Charge transfer with three strictly correlated electrons on 7 sites of a diamond lattice

A finite lattice model has three electrons, at most one per site. With coordinates in units of 1/√3, the sites are A (0,0,0), B (2,2,0), C (1,1,1), D (2,0,2), E (0,2,2), F (3,1,3), G (1,3,3). The Coulomb pair energy 100/r is rounded to w = 100, 61, 52, 40 at squared distances r² = 1, 8/3, 11/3, 19/3. For 0 ≤ x ≤ 0.8 the mean occupations are ρ = A x, B 0.9 − x, C 0.3, D 0.1 + x, E 0.8 − x, F 0.5, G 0.4. A plan is a mixture of configurations (lists of occupied sites) with these means, and V(x) is the least mean repulsion of any plan.

The pair energies are
   B   C   D   E   F   G
A 61 100  61  61  40  40
B    100  61  61  52  52
C        100 100  61  61
D             61 100  52
E                 52 100
F                     61

Lower bounds. For a potential u on the sites, let c be the least of repulsion minus summed u over the 35 configurations. Averaging over a plan gives V(x) ≥ c + Σ u_i ρ_i(x), a line of slope u_A + u_D − u_B − u_E. Each u below is optimal at the stated x, and a configuration that attains c is in brackets.
1. At x = 0, u = (18, 30, 78, 18, 78, 0, 48) has c = 183 − 126 = 57 (ABE) and Σuρ = 133.8 − 72x, so V ≥ 190.8 − 72x.
2. At x = 0.8, u = (18, 30, 78, 78, 18, 48, 0) has c = 183 − 126 = 57 (ABD) and Σuρ = 96.6 + 48x, so V ≥ 153.6 + 48x.
3. Lines 1 and 2 cross at x = 0.31, where u = (18, 24, 72, 24, 24, 0, 0) has c = 153 − 42 = 111 (ABF) and Σuρ = 64.8 − 6x, so V ≥ 175.8 − 6x.
4. Lines 1 and 3 cross at x ≈ 0.23, where u = (18, 30, 78, 18, 30, 0, 0) has c = 183 − 78 = 105 (ABE) and Σuρ = 76.2 − 24x, so V ≥ 181.2 − 24x.
5. Lines 2 and 3 cross at x ≈ 0.41, where u = (18, 24, 72, 72, 24, 48, 0) has c = 153 − 90 = 63 (ABF) and Σuρ = 93.6 + 42x, so V ≥ 156.6 + 42x.

Upper bounds. At both ends, and wherever the highest line changes, a plan attains it:
x = 0: 0.5 BEF + 0.2 BCG + 0.1 BDE + 0.1 BEG + 0.1 CEG costs 0.5·165 + 0.2·213 + 0.1·183 + 0.1·213 + 0.1·261 = 190.8.
Lines 1 and 4, x = 9.6/48 = 0.2: 0.3 BDE + 0.3 CFG + 0.2 BEF + 0.1 ABE + 0.1 ABG costs 0.3·183 + 0.3·183 + 0.2·165 + 0.1·183 + 0.1·153 = 176.4.
Lines 4 and 3, x = 5.4/18 = 0.3: 0.4 BDE + 0.3 CFG + 0.1 ABF + 0.1 ABG + 0.1 AEF costs 0.4·183 + 0.3·183 + 0.1·153 + 0.1·153 + 0.1·153 = 174.
Lines 3 and 5, x = 19.2/48 = 0.4: 0.35 BDE + 0.25 CFG + 0.15 ABF + 0.15 ADG + 0.05 ACF + 0.05 AEF costs 0.35·183 + 0.25·183 + 0.15·153 + 0.15·153 + 0.05·201 + 0.05·153 = 173.4.
Lines 5 and 2, x = 3/6 = 0.5: 0.3 BDE + 0.2 ADG + 0.2 CFG + 0.1 ABF + 0.1 ACF + 0.1 ADF costs 0.3·183 + 0.2·153 + 0.2·183 + 0.1·153 + 0.1·201 + 0.1·201 = 177.6.
x = 0.8: 0.4 ADF + 0.2 ADG + 0.2 CDG + 0.1 ABD + 0.1 ACF costs 0.4·201 + 0.2·153 + 0.2·213 + 0.1·183 + 0.1·201 = 192.
Mixing neighbouring plans attains it in between, so V is exact throughout. Its greatest sag below its end-to-end chord is 18, and relative to that the largest gap was 30% with 2 lines, 7.3% with 3 and 3.0% with 4.

At a kink two potentials are optimal, so their difference stops a combination of counts n from fluctuating:
x | slope | in every optimal plan
0.2 | −72 → −24 | n(EG) = 1
0.3 | −24 → −6 | 2n(D) + n(AFG) = 2
0.4 | −6 → 42 | n(DF) = 1
0.5 | 42 → 48 | n(BCD) − n(E) = 1
For any bias b between −72 and −24, V(x) − bx is least at x = 0.2.